Local energies for the spin-1/2 XXZ model on a graph of six sites and nine bonds

The bonds ⟨ij⟩ are 1–2, 1–3, 1–4, 2–4, 2–5, 3–4, 3–5, 4–6, 5–6. H = Σ J [Δ SᵢᶻSⱼᶻ − SᵢˣSⱼˣ − SᵢʸSⱼʸ], in the sector whose total Sᶻ is N below its maximum. Enclose the lowest eigenvalue E₀ for
  N = 2; J = 4; Δ = 2

Bounds are rounded outwards (lower ones down, upper ones up). Percentages come from the rounded numbers as printed.

No off-diagonal element is positive, so by Perron–Frobenius some ground state is nonnegative and has every symmetry. Up to the site permutation (2 3), the amplitudes (with their weights) are ψ₁ on ↓↓↑↑↑↑ (2), ψ₂ on ↓↑↑↓↑↑ (1), ψ₃ on ↓↑↑↑↓↑ (1), ψ₄ on ↓↑↑↑↑↓ (1), ψ₅ on ↑↓↓↑↑↑ (1), ψ₆ on ↑↓↑↓↑↑ (2), ψ₇ on ↑↓↑↑↓↑ (2), ψ₈ on ↑↓↑↑↑↓ (2), ψ₉ on ↑↑↑↓↓↑ (1), ψ₁₀ on ↑↑↑↓↑↓ (1), ψ₁₁ on ↑↑↑↑↓↓ (1). The weight w counts the configurations that share an amplitude. H is symmetric for the squared norm Σ wψ², and ⟨H⟩ = Σ wψ(Hψ)/Σ wψ². On the amplitudes, H acts as
  (Hψ)₁ = 2ψ₁ − 2ψ₂ − 2ψ₃ − 2ψ₅ − 2ψ₆
  (Hψ)₂ = −4ψ₁ − 2ψ₂ − 2ψ₄ − 4ψ₆
  (Hψ)₃ = −4ψ₁ − 6ψ₃ − 2ψ₄ − 4ψ₇ − 2ψ₉
  (Hψ)₄ = −2ψ₂ − 2ψ₃ − 2ψ₄ − 4ψ₈ − 2ψ₁₀
  (Hψ)₅ = −4ψ₁ − 6ψ₅ − 4ψ₆ − 4ψ₇
  (Hψ)₆ = −2ψ₁ − 2ψ₂ − 2ψ₅ − 2ψ₆ − 2ψ₈ − 2ψ₉
  (Hψ)₇ = −2ψ₃ − 2ψ₅ + 2ψ₇ − 2ψ₈ − 2ψ₉
  (Hψ)₈ = −2ψ₄ − 2ψ₆ − 2ψ₇ − 2ψ₈ − 2ψ₁₀ − 2ψ₁₁
  (Hψ)₉ = −2ψ₃ − 4ψ₆ − 4ψ₇ − 10ψ₉ − 2ψ₁₀ − 2ψ₁₁
  (Hψ)₁₀ = −2ψ₄ − 4ψ₈ − 2ψ₉ + 2ψ₁₀
  (Hψ)₁₁ = −4ψ₈ − 2ψ₉ + 6ψ₁₁
The row sums are −6, −12, −18, −12, −18, −12, −6, −12, −24, −6, 0, so E₀ ≥ −24 (Gershgorin).

For any positive ψ, the lowest level is a weighted average of the entry-by-entry ratios Hψ/ψ, as the overlap of ψ with that nonnegative ground state shows. So the least ratio is a lower bound (Barta), while ⟨H⟩ is an upper bound. ψ = (2, 2, 4, 2, 3, 3, 2, 2, 6, 2, 1) gives Hψ = (−20, −28, −56, −28, −46, −36, −26, −24, −94, −20, −14), with ratios of about −10, −14, −14, −14, −15.33, −12, −13, −12, −15.67, −10, −14. The least gives E₀ ≥ −47/3 ≥ −15.6667, and ⟨H⟩ = (−80 − 56 − 224 − 56 − 138 − 216 − 104 − 96 − 564 − 40 − 14)/(8 + 4 + 16 + 4 + 9 + 18 + 8 + 8 + 36 + 4 + 1) = −397/29 ≤ −13.6896.

ψ = (4, 5, 10, 5, 8, 7, 5, 4, 19, 4, 3) gives Hψ = (−52, −64, −144, −64, −112, −94, −72, −56, −272, −56, −36), with ratios of about −13, −12.8, −14.4, −12.8, −14, −13.43, −14.4, −14, −14.32, −14, −12. The least gives E₀ ≥ −72/5 = −14.4, and ⟨H⟩ = (−416 − 320 − 1440 − 320 − 896 − 1316 − 720 − 448 − 5168 − 224 − 108)/(32 + 25 + 100 + 25 + 64 + 98 + 50 + 32 + 361 + 16 + 9) = −2844/203 ≤ −14.0098.

Hence −14.4 ≤ E₀ ≤ −14.0098, a gap of 9.7% of the trial energy's depth below the best unsymmetrized configuration (at −10). Numerically (uncertified) E₀ ≈ −14.0440, so the lower bound has 91% of the slack.